Weighted clusters for the spin-1/2 Heisenberg model on the body-centred tetragonal lattice, J = (−0.5, 1)

Spins 1/2 sit on the infinite body-centred tetragonal lattice (square layers, each over the squares' centres of the last). Its 3D cell has one site (A), and A(0,0,1) is A shifted by (0,0,1) cells. Each cell's six bonds form two symmetry classes:
class 1, J₁ = −0.5: A–A(0,0,1), A–A(1,−1,0) (in a layer, making sheets)
class 2, J₂ = 1: A–A(1,0,0), A–A(0,1,0), A–A(1,0,1), A–A(0,1,1) (between layers, making a connected net)
H = Σ J Sᵢ·Sⱼ counts each bond once, with ħ = 1. Bound the ground-state energy per site, e.

Bounds are rounded outwards (lower ones down, upper ones up), and a tiny safety margin can shift even round values. Gaps and percentages come from the printed numbers.

Let c₁, c₂ be the means of ⟨S·S⟩ over each class. Then e = −c₁ + 4c₂. Adding angular momenta shows −c₁ ≥ −1/4 on a bond and 8c₂ ≥ −5/2 on an eight-arm star. Multiplying by 1 and 0.5 and summing gives e ≥ −1.5000.

Any state bounds e from above. These repeat a unit along the given cell vectors, perhaps with commuting or disjoint gates on top, so that interval arithmetic can evaluate them on the infinite lattice.
optimized unit | repeated by | e ≤
two unentangled spins | (1,1,1) (1,−1,0) (0,0,1) | −1.25 + 10⁻⁶
two spins with 12 commuting gates exp(−iθSᶻSᶻ), one a bond, in local axes | (1,1,1) (1,−1,0) (0,0,1) | −1.3675
one 4-site cluster | (1,1,1) (1,−1,1) (1,−1,−1) | −1.2794
one 4-site cluster joined by one 4-site gate | (1,1,1) (1,−1,1) (1,−1,−1) | −1.3136

For Anderson's cluster bound, spread one cell's total couplings, −1 for c₁ and 4 for c₂, over the matching terms in a cluster, to make an operator W. Averaged over its symmetry copies, ⟨W⟩ = e in the ground state, so e ≥ λ for its lowest eigenvalue λ. The weights can be tuned, and other terms added with weights that cancel over equivalent places, since neither changes that average. These are six of 50 clusters tried with tuned weights, each the best trade-off of bound and simplicity in its size range, except IV, picked as a weaker contrast:
I, a triangle with two of its 22 neighbours: A, A(1,0,0), A(0,1,0), A(1,0,1), A(0,1,1)
II, A with six of its twelve neighbours: A, A(1,−1,0), A(−1,1,0), A(−1,0,0), A(0,−1,0), A(1,0,1), A(0,1,1)
III, A with eight of its twelve neighbours and two further sites: A, A(1,0,0), A(−1,0,0), A(0,1,0), A(0,−1,0), A(1,0,1), A(−1,0,−1), A(0,1,1), A(0,−1,−1), A(1,1,1), A(−1,−1,−1)
IV, a class-1 bond with ten of its 18 neighbours: A, A(0,0,1), A(0,0,−1), A(0,0,2), A(−1,0,0), A(0,−1,0), A(1,0,1), A(0,1,1), A(1,−1,0), A(−1,1,0), A(1,−1,1), A(−1,1,1)
V, A with its twelve neighbours: A, A(0,0,1), A(0,0,−1), A(1,−1,0), A(−1,1,0), A(1,0,0), A(−1,0,0), A(0,1,0), A(0,−1,0), A(1,0,1), A(−1,0,−1), A(0,1,1), A(0,−1,−1)
VI, a class-1 square with two of its 26 neighbours and ten further sites: A, A(0,0,1), A(1,−1,1), A(1,−1,0), A(0,−1,0), A(1,0,1), A(−1,−1,0), A(0,−2,0), A(2,0,1), A(1,1,1), A(−1,−1,−1), A(0,−2,−1), A(2,0,2), A(1,1,2), A(−1,−2,−1), A(2,1,2)

The table has certified lower bounds on e, with the number of free weights in brackets. The gap is from a row's best bound to the best trial state's energy, relative to that energy's magnitude, 1.3675.
cluster | sites | bonds by class | equal weights | tuned weights | added pair terms | added four-site terms | gap | seconds
I | 5 | 4+4 | −1.7501 | none free | none free | none free | 28% | <0.1
II | 7 | 4+8 | −1.8939 | −1.7501 (2) | none free | none free | 28% | <0.1
III | 11 | 8+16 | −1.6045 | −1.5001 (1) | −1.5001 (2) | −1.5001 (4) | 9.7% | 0.1
IV | 12 | 11+16 | −1.6737 | −1.5940 (5) | −1.5797 (9) | −1.5707 (69) | 15% | 2
V | 13 | 12+24 | −1.5982 | −1.5001 (2) | −1.5001 (3) | −1.5001 (14) | 9.7% | 0.6
VI | 16 | 12+24 | −1.5647 | −1.4932 (3) | −1.4659 (8) | not run | 7.2% | 8
On VI, tuned weights close 36% of the gap from −1.5647 and added pair terms 14%. The 11 sites of III beat the 12 of IV by 0.0706.

Number the sites of III from 1 to 11. Each row's terms share its weight evenly.
for | terms | equal weight | mean in a ground state of that W | tuned weight
c₁ | 2–4, 2–6, 3–5, 3–7, 4–8, 5–9, 6–8, 7–9 | −1 | 0.250 | −1
c₂ | 1–2, 1–3, 1–4, 1–5, 1–6, 1–7, 1–8, 1–9 | 2 | −0.304 | 4
c₂ | 2–10, 3–11, 4–10, 5–11, 6–10, 7–11, 8–10, 9–11 | 2 | −0.373 | 0
Equal weights let c₂ be −0.373 on 2–10 but −0.304 on the equivalent 1–2. Tuning gives these two terms the weights 0 and 0.50, and both means become −0.312 in a mixture of the tuned W's lowest states. For total Sᶻ = 5/2, 7/2, 9/2, 11/2, W's lowest levels are −1.5000, −1.5000, −1.5000, 0.7500, and no other sector goes below the least of them. With these rounded weights, interval Cholesky factorization proves W ≥ −1.5001, so e ≥ −1.5001.

The best lower bound is the table's entry for VI with added pair terms, whose certificate isn't printed. So −1.4659 ≤ e ≤ −1.3675, which is 0.1175 to 0.2159 below the unentangled state's −1.25. Quantum Monte Carlo on 1000 sites at temperature 1/40 gives an uncertified −1.3841 ± 0.0002, 83% of the way from the lower bound to the upper.
uncertified mean | optimum of cluster VI | best trial state | difference × coefficient in e
c₁ | 0.2500 | 0.2367 | 0.0133
c₂ | −0.3040 | −0.2827 | 0.0852
The last column adds up to 0.0985, which differs from cluster VI's gap of 0.0984 owing to rounding.

Retuning cluster III, without added terms, at other values of J₁ gives these bounds, beside its uncertified means:
J₁ | e ≥ | c₁ | c₂
−1.1 | −1.8001 | 0.25 | −0.31
−0.9 | −1.7001 | 0.25 | −0.31
−0.7 | −1.6001 | 0.25 | −0.31
−0.3 | −1.4001 | 0.25 | −0.31
−0.1 | −1.3001 | 0.25 | −0.31
0.3 | −1.1001 | 0.25 | −0.31
Used as a trial state at another J₁, the original ground state has energy e + (2c₁)(J₁ + 0.5), which can't be below that row's bound. Since e ≤ −1.3675, J₁ = 0.3 gives c₁ ≥ (−1.1001 + 1.3675)/1.6 ≥ 0.167.